Josephson array at offset charge 1/2 on the Kekulé honeycomb lattice: moment bootstrap

On the infinite Kekulé honeycomb lattice (disjoint hexagons, joined by link bonds), each site has a phase θ and an integer charge n = −i∂/∂θ. A site has 2 hexagon bonds and 1 link bond. With ν = n − 1/2 and θ_ij = θ_i − θ_j,
H = ½ Σ ν_i² − 0.2 Σ_hexagon cos θ_ij − 0.05 Σ_link cos θ_ij.
Bound the ground-state energy per site, e.

Bounds and proved ranges are rounded outwards (lower ends down, upper ends up). Gaps come from the rounded bounds.

A first lower bound is an uncertainty relation. Let C + iS = 0.2 Σ_hexagon exp i(θ − θ_j) + 0.05 exp i(θ − θ_link) around a site, so that C² + S² ≤ 0.2025. For A = ν − i(3/4)S, A†A ≥ 0 reads ν² ≥ ¾C − (9/16)S². A site's energy is at least ½ν² − ½C ≥ (9/32)C² − (1/8)C − 729/12800, so e ≥ −0.071. Using instead ν² ≥ 1/4 and C ≤ 0.45 gives −0.1.

Trial states give the upper bounds 0.0552 from a mean-field product with ⟨n⟩ = 0.50 and |⟨exp iθ⟩| = 0.61; 0.0478 from a product of clusters of 4 sites.

The bootstrap works with the moments of a large periodic lattice's ground state, which stays a ground state when averaged over the space group, complex conjugation, the global phase and (θ, ν) → (−θ, −ν). Let 1 be a neighbour of site 0 across a hexagon bond and 2 be a neighbour across a link bond, with a prime for another such neighbour, and average over the choices. Products are Weyl-ordered. Then
e = ½⟨ν²⟩ − 0.2⟨cos(θ₀ − θ₁)⟩ − 0.025⟨cos(θ₀ − θ₂)⟩.
Minimizing this under constraints that the ground state obeys gives a lower bound. For any operators O, the matrix ⟨O†O′⟩ is positive (positivity), and ⟨[H, O]⟩ = 0 (stationarity). As no O can lower the energy, the matrix G(O, O′) = ½⟨O†[H, O′] + O′†[H, O]⟩ is positive too (stability). For example,
⟨[H, ν₀ exp i(θ₀ − θ₁)]⟩ = −0.1 − 0.1⟨cos(θ₁ − θ₁′)⟩ − 0.025⟨cos(θ₁ − θ₂)⟩ − ⟨ν₀ν₁ cos(θ₀ − θ₁)⟩ + ⟨ν₀² cos(θ₀ − θ₁)⟩ + 0.1⟨cos(2θ₀ − 2θ₁)⟩ + 0.1⟨cos(2θ₀ − θ₁ − θ₁′)⟩ + 0.025⟨cos(2θ₀ − θ₁ − θ₂)⟩ = 0
⟨[H, ν₀ exp i(θ₀ − θ₂)]⟩ = −0.025 − 0.2⟨cos(θ₁ − θ₂)⟩ − ⟨ν₀ν₂ cos(θ₀ − θ₂)⟩ + ⟨ν₀² cos(θ₀ − θ₂)⟩ + 0.025⟨cos(2θ₀ − 2θ₂)⟩ + 0.2⟨cos(2θ₀ − θ₁ − θ₂)⟩ = 0
G(ν, ν) = 0.2⟨cos(θ₀ − θ₁)⟩ + 0.025⟨cos(θ₀ − θ₂)⟩
G(exp(iθ), exp(iθ)) = 1/2
G(ν exp(iθ), ν exp(iθ)) = 1/8 + (3/2)⟨ν²⟩ + 0.2⟨cos(θ₀ − θ₁)⟩ + 0.025⟨cos(θ₀ − θ₂)⟩
G(exp(iθ), ν exp(iθ)) = 1/4 + ⟨ν²⟩

The first rung is positivity for the operators 1, ν₀, and ν_j and exp ±iθ_0j for the 3 neighbours j of site 0. Later rungs add stationarity and stability, which grow with the moments in use, and these groups of operators (not counting any that the first rung has):
phases (19 operators): exp iθ within three steps
far (51 operators): ν and exp iθ_ij on bonds with an end within two steps
two-step (18 operators): exp iθ_ik for two-step paths ijk that contain site 0
doubles (24 operators): exp 2iθ_ij on bonds at site 0, and exp ±i(θ_ji + θ_jk) for paths ijk that contain site 0
kicks (20 operators): exp iθ_i times 1, ν_i, ν_j or exp iθ_ij on the same bonds
currents (12 operators): ν_i exp ±iθ_ij there
integers: ⟨O†N(N − 1)O′⟩ is positive for phase factors O, as N = n₀ or n₀ + n_j is a whole number
Each dual certificate is checked in interval arithmetic. Its residual is controlled by a priori bounds from ⟨ν²⟩ ≤ 0.71, which holds because e is at most the energy of n = 0.

Each row keeps the earlier constraints. Where there was a choice, the first column shows the gap that each candidate would leave, and the best was taken. Gaps to 0.0478 are relative to the best trial state's gain over the state n = 0, which is 1/8 − 0.0478 = 0.0772.
gap if added | added | moments | largest matrix | e ≥ | gap | seconds (other candidates excluded)
– | first rung | 13 | 11 | −0.0551 | 133% | 0.02
phases 133%, far 127%, two-step 120%, doubles 109%, kicks 101%, currents 102%, integers 85%, stationarity 133%, stability 133% | integers | 57 | 11 | −0.0180 | 85% | 0.02
phases 85%, far 78%, two-step 75%, doubles 65%, kicks 41%, currents 38%, stationarity 83%, stability 85% | currents | 64 | 23 | 0.0184 | 38% | 0.03
phases 34%, far 30%, two-step 27%, doubles 34%, kicks 34%, stationarity 38%, stability 37% | two-step | 167 | 41 | 0.0271 | 27% | 0.07
phases 27%, far 25%, doubles 26%, kicks 27%, stationarity 27%, stability 27% | far | 345 | 92 | 0.0285 | 25% | 0.2
phases 25%, doubles 23%, kicks 25%, stationarity 24%, stability 25% | doubles | 570 | 116 | 0.0297 | 23% | 0.6
phases 23%, kicks 23%, stationarity 22%, stability 23% | stationarity | 570 | 116 | 0.0305 | 22% | 0.6
phases 22%, kicks 22%, stability 22% | stability | 804 | 116 | 0.0309 | 22% | 1
phases 22%, kicks 22% | kicks | 804 | 116 | 0.0310 | 22% | 2
– | phases | 945 | 116 | 0.0310 | 22% | 2
The last rung has 121 stationarity equations. Its gap is 91% without integers, 25% without currents, 23% without far, 23% without doubles, 23% without two-step and still 22% without any one of stability, stationarity, kicks or phases.

Some optimal moments of the first and last rungs follow. They are uncertified, and quantities at an optimum use their unrounded values. Extremizing a moment on the last rung, with the energy held below the best trial state's, proves a range for it. A dash marks a first-rung moment that isn't in e.
moment | first rung | last rung | proved range
⟨ν²⟩ | 0.077 | 0.270 | 0.256 to 0.322
⟨cos(θ₀ − θ₁)⟩ | 0.42 | 0.47 | 0.35 to 0.52
⟨cos(θ₀ − θ₂)⟩ | 0.37 | 0.37 | 0.002 to 0.51
⟨ν₀ν₁⟩ | – | −0.08 | −0.18 to 0.07
⟨cos(2θ₀ − 2θ₁)⟩ | – | 0.03 | −0.03 to 0.10
At the last optimum, G(exp(iθ), ν exp(iθ))² ≤ G(exp(iθ), exp(iθ)) G(ν exp(iθ), ν exp(iθ)) reads 0.520² ≤ 0.500 × 0.633. In all, 0.0310 ≤ e ≤ 0.0478.

With integers, currents, two-step, far and doubles added, at other Josephson couplings:
factor | e ≥ | trial state's e | ⟨ν²⟩
1/4 | 0.1033 | 0.1084 | 0.249 to 0.270
1/2 | 0.0803 | 0.0900 | 0.249 to 0.296
2 | −0.087 | −0.054 | 0.25 to 0.50
4 | −0.359 | −0.305 | 0.28 to 0.77